Two atoms in a one-dimensional trap with a point barrier

Atoms A and B of masses 1 and 1 move on a continuous line, each in a harmonic trap with ħ = ω = 1, at whose centre sits a fixed point barrier C. Pairs repel by gδ(x − x′), with g(AB) = 1, g(AC) = 0.5 and g(BC) = 5. E is the lowest level of even parity.

Bounds are rounded outwards (lower ones down, upper ones up); a tiny safety margin can shift even round values. Gaps come from the printed numbers.

In mass-scaled coordinates this is a plane oscillator, where a pair of reduced mass μ makes a δ line of strength γ = g√μ: 1√(1/2) = 0.70711 for AB, 0.5√1 = 0.50000 for AC and 5√1 = 5.0000 for BC. Each ordering fills a wedge of angle φ, with cos²φ = (1/2) × 1/1² = 1/2 (45.00°) for BAC, cos²φ = (1/2) × 1/1² = 1/2 (45.00°) for ABC and φ = 90° for ACB. Free levels are 1, 3, 3, 3, 5, 5, 5, 5, …, and hard cores on all three pairs give 1 + 180°/90.00° in ACB, so 1 ≤ E ≤ 3.

In the free state with (0, 0) quanta along and across AB, √π V = 0.70711 + 0.50000 + 5.0000 ≈ 6.207, so first order estimates 1 + 6.207/√π = 4.502, beyond even the hard-core value.

Weinstein weakens each line by letting it act on only n Hermite modes. With G their free resolvent, each negative eigenvalue of 1/γ + G(ε) is a level lifted above ε. Take ε = 2.07 and the mode exp(−x²/2), which leaves 1.57 for the motion across. On one line G = Γ(−0.535)/2Γ(−0.035) = 0.0610. Between lines √π G = Σⱼ C(2j, j) 4⁻ʲ cos²ʲφ/(2j + 1 − ε):
AB and AC: −1/1.07 + (1/4)/0.93 + (3/32)/2.93 + (5/128)/4.93 + (35/2048)/6.93 + …, so the whole series gives G = −0.3509
AB and BC: −1/1.07 + (1/4)/0.93 + (3/32)/2.93 + (5/128)/4.93 + (35/2048)/6.93 + …, so G = −0.3509
AC and BC: −1/1.07, so G = −0.5273.
On AB, AC and BC, 1/γ + G = [[1.4142 + 0.0610, −0.3509, −0.3509], [−0.3509, 2.0000 + 0.0610, −0.5273], [−0.3509, −0.5273, 0.2000 + 0.0610]], with eigenvalues −0.0093, 1.52 and 2.29. Of one free level under 2.07, none can stay, so E ≥ 2.07. At 2.12, [[1.518, −0.318, −0.318], [−0.318, 2.104, −0.504], [−0.318, −0.504, 0.304]] lifts zero of one, too few.

Rayleigh–Ritz with polynomials in each wedge's polar coordinates gives upper bounds. Gaps are relative to the shift from 1, about 1.20.
n | trial functions | lower | upper | gap | time
1 | 7 | 2.07 | 2.22 | 13% | 60 ms
2 | 19 | 2.188 | 2.205 | 1.4% | 70 ms
4 | 61 | 2.2004 | 2.2036 | 0.27% | 90 ms
8 | 127 | 2.20266 | 2.20352 | 0.072% | 0.14 s
16 | 271 | 2.20325 | 2.20352 | 0.023% | 0.29 s
32 | 433 | 2.203428 | 2.203515 | 0.0073% | 0.78 s
So 2.203428 ≤ E ≤ 2.203515. Eight modes give 2.029 without AB (whose trial ⟨V⟩ is 0.110), 1.967 without AC (whose trial ⟨V⟩ is 0.191) and 1.509 without BC (whose trial ⟨V⟩ is 0.146).

The same methods enclose the other low levels of this symmetry.
level | free | bounds (lower at n = 8) | all cores hard
second | 3 | [3.268548, 3.268580] | 1 + 180°/45.00° ≈ 5.000 in BAC
third | 3 | [3.98236, 3.98249] | 1 + 180°/45.00° ≈ 5.000 in ABC
fourth | 3 | [4.1091, 4.1112] | 3 + 180°/90.00° ≈ 5.000 in ACB
fifth | 5 | [5.000000, 5.000001] | 1 + 360°/90.00° ≈ 5.000 in ACB
sixth | 5 | [5.237902, 5.237969] | 3 + 180°/45.00° ≈ 7.000 in BAC

Scaling all couplings:
g(AB), g(AC), g(BC) | lower at n = 16 | upper
0.1, 0.05, 0.5 | 1.2964459 | 1.2964514
0.5, 0.25, 2.5 | 1.89112 | 1.89127
2, 1, 10 | 2.49636 | 2.49670
10, 5, 50 | 2.88145 | 2.88166